Weighted clusters for the SU(5) Heisenberg model on the Cairo pentagonal lattice, J = (1, 0.4)

SU(5) spins, each with five colours, sit on the infinite Cairo pentagonal lattice (the dual of the tiling 3².4.3.4). Its 2D cell has six sites (A1, A2, B1 to B4), and B2(0,−1) is B2 shifted by (0,−1) cells. Each cell's ten bonds form two symmetry classes:
class 1, J₁ = 1: A1–B1, A1–B2(0,−1), A1–B3, A1–B4, A2–B1(1,0), A2–B2, A2–B3, A2–B4(1,1) (making a connected net)
class 2, J₂ = 0.4: B1–B2, B3–B4(1,0) (making dimers)
H = Σ J Pᵢⱼ counts each bond once. Pᵢⱼ swaps two sites' colours. Bound the ground-state energy per site, e.

Bounds are rounded outwards (lower ones down, upper ones up). Unless stated otherwise, gaps and percentages come from the printed numbers.

Let p₁, p₂ be the means of ⟨P⟩ over each class. Then e = (4/3)p₁ + (2/15)p₂. The contents of Young diagrams with at most five rows show p₁ ≥ −1 on a bond and p₂ ≥ −1 on a bond. Multiplying by 4/3 and 2/15 and summing gives e ≥ −1.4667.

Any state bounds e from above. These repeat a unit along the given cell vectors, perhaps with commuting or disjoint gates on top, so that interval arithmetic can evaluate them on the infinite lattice.
optimized unit | repeated by | e ≤
six unentangled spins | (1,0) (0,1) | 10⁻⁶
two 6-site clusters | (1,0) (0,2) | −0.6953
two 6-site clusters joined by four 2-site gates | (1,0) (0,2) | −0.7434

For Anderson's cluster bound, spread one cell's total couplings, 8 for p₁ and 0.8 for p₂, over the matching terms in a cluster, to make an operator W. Averaged over its symmetry copies, ⟨W⟩ = 6e in the ground state, so e ≥ λ/6 for its lowest eigenvalue λ. The weights can be tuned, and other terms added with weights that cancel over equivalent places, since neither changes that average. These are four of 28 clusters tried with tuned weights, each the best trade-off of bound and simplicity in its size range, except III, picked as a weaker contrast:
I, B1 with its three neighbours: B1, B2, A1, A2(−1,0)
II, A1 with its four neighbours and two further sites: A1, B1, B2(0,−1), B3, B4, B1(0,−1), A2(−1,−1)
III, B1 with two of its three neighbours and four further sites: B1, A1, A2(−1,0), B3, B4(0,1), B4(1,0), B3(−1,1)
IV, A1 with its four neighbours and four further sites: A1, B1, B2(0,−1), B3, B4, B1(0,−1), A2(−1,−1), B3(−1,0), A2(−1,0)

The table has certified lower bounds on e, with the number of free weights in brackets. The gap is from a row's best bound to the best trial state's energy, relative to 1.0367, that state's depth below the infinite-temperature energy 22/75.
cluster | sites | bonds by class | equal weights | tuned weights | added pair terms | added three-site terms | gap | seconds
I | 4 | 2+1 | −1.4667 | none free | none free | none free | 70% | <0.1
II | 7 | 6+1 | −1.2116 | −1.1895 (5) | −1.1598 (11) | −1.1452 (22) | 39% | 0.6
III | 7 | 4+2 | −1.3667 | −1.3661 (1) | none free | none free | 60% | 0.5
IV | 9 | 8+2 | −1.1763 | −1.1067 (8) | −1.0718 (24) | not run | 32% | 3
On IV, tuned weights close 16% of the gap from −1.1763 and added pair terms 8.1%.

Number the sites of IV from 1 to 9. Each row's terms share its weight evenly.
for | terms | equal weight | mean in a ground state of that W | tuned weight
p₁ | 1–2 | 1 | −0.648 | 1.57
p₁ | 1–3 | 1 | −0.932 | 0.76
p₁ | 1–4 | 1 | −0.937 | 0.78
p₁ | 1–5 | 1 | −0.471 | 1.93
p₁ | 2–9 | 1 | −0.884 | 1.03
p₁ | 5–7 | 1 | −0.955 | 1.13
p₁ | 6–7 | 1 | −0.996 | 0.26
p₁ | 8–9 | 1 | −0.911 | 0.54
p₂ | 3–6 | 0.4 | −0.554 | 0.22
p₂ | 5–8 | 0.4 | −0.255 | 0.58
Equal weights let p₁ be −0.996 on 6–7 but −0.471 on the equivalent 1–5. Tuning gives these two terms the weights 0.26 and 1.9, and both means become −0.787 in a mixture of the tuned W's lowest states. For the Young diagrams [3,2,2,1,1], [2,2,2,2,1], [3,3,1,1,1], [4,2,1,1,1], [3,2,2,2], W's lowest levels are −6.6404, −6.6396, −6.5814, −6.4108, −5.9550, and no other sector goes below the least of them. With these rounded weights, interval Cholesky factorization proves W ≥ −6.6404, so e ≥ −1.1068. The table's −1.1067 comes from a separate certificate, with the weights tuned to seven decimals.

That optimum still tells apart operators that the lattice makes equivalent. Added terms equalize the sets (a), (b) and (c) in turn, each the best of up to four tried, using eleven of the 16 further free weights.
set | added terms | mean just before its turn | weight
(a) | P on 2–4 | −0.579 | −0.142
(a) | P on 2–5 | −0.304 | 0.046
(a) | P on 2–8 | −0.346 | 0.108
(a) | P on 3–4 | −0.656 | −0.241
(a) | P on 3–5 | −0.533 | −0.046
(a) | P on 5–6 | −0.213 | 0.275
(b) | P on 1–6 | 0.097 | 0.038
(b) | P on 1–8 | 0.071 | −0.007
(b) | P on 3–7 | −0.147 | −0.017
(b) | P on 5–9 | 0.183 | 0.114
(b) | P on 7–8 | −0.473 | −0.128
(c) | P on 3–8 | 0.480 | 0.036
(c) | P on 4–6 | 0.475 | 0.046
(c) | P on 6–8 | −0.108 | −0.082
The ten earlier weights are now 1.582, 1.264, 1.283, 1.823, 0.745, 1.035, 0.104, 0.164, 0.15, 0.65. With this rounding, W ≥ −6.4611, so e ≥ −1.0769, a gain of 0.0299. With unrounded weights, the three steps bring 48%, 38% and 14% of the gain. The table's −1.0718 comes from a separate certificate, with all 24 free weights tuned to seven decimals.

The best lower bound is the table's entry for IV with added pair terms, whose certificate isn't printed. So −1.0718 ≤ e ≤ −0.7434, which is 0.7434 to 1.0718 below the unentangled state's 0.
uncertified mean | optimum of cluster IV | best trial state | difference × coefficient in e
p₁ | −0.7693 | −0.5465 | 0.2971
p₂ | −0.3449 | −0.1104 | 0.0313
The last column adds up to 0.3284, which is cluster IV's gap.

Retuning cluster II, without added terms, at other values of J₂ gives these bounds, beside its uncertified means:
J₂ | e ≥ | p₁ | p₂
−0.2 | −1.1778 | −0.85 | 0.64
0 | −1.1447 | −0.86 | 0.28
0.2 | −1.1492 | −0.84 | −0.45
0.6 | −1.2383 | −0.81 | −0.77
0.8 | −1.2915 | −0.80 | −0.83
1.2 | −1.4067 | −0.79 | −0.89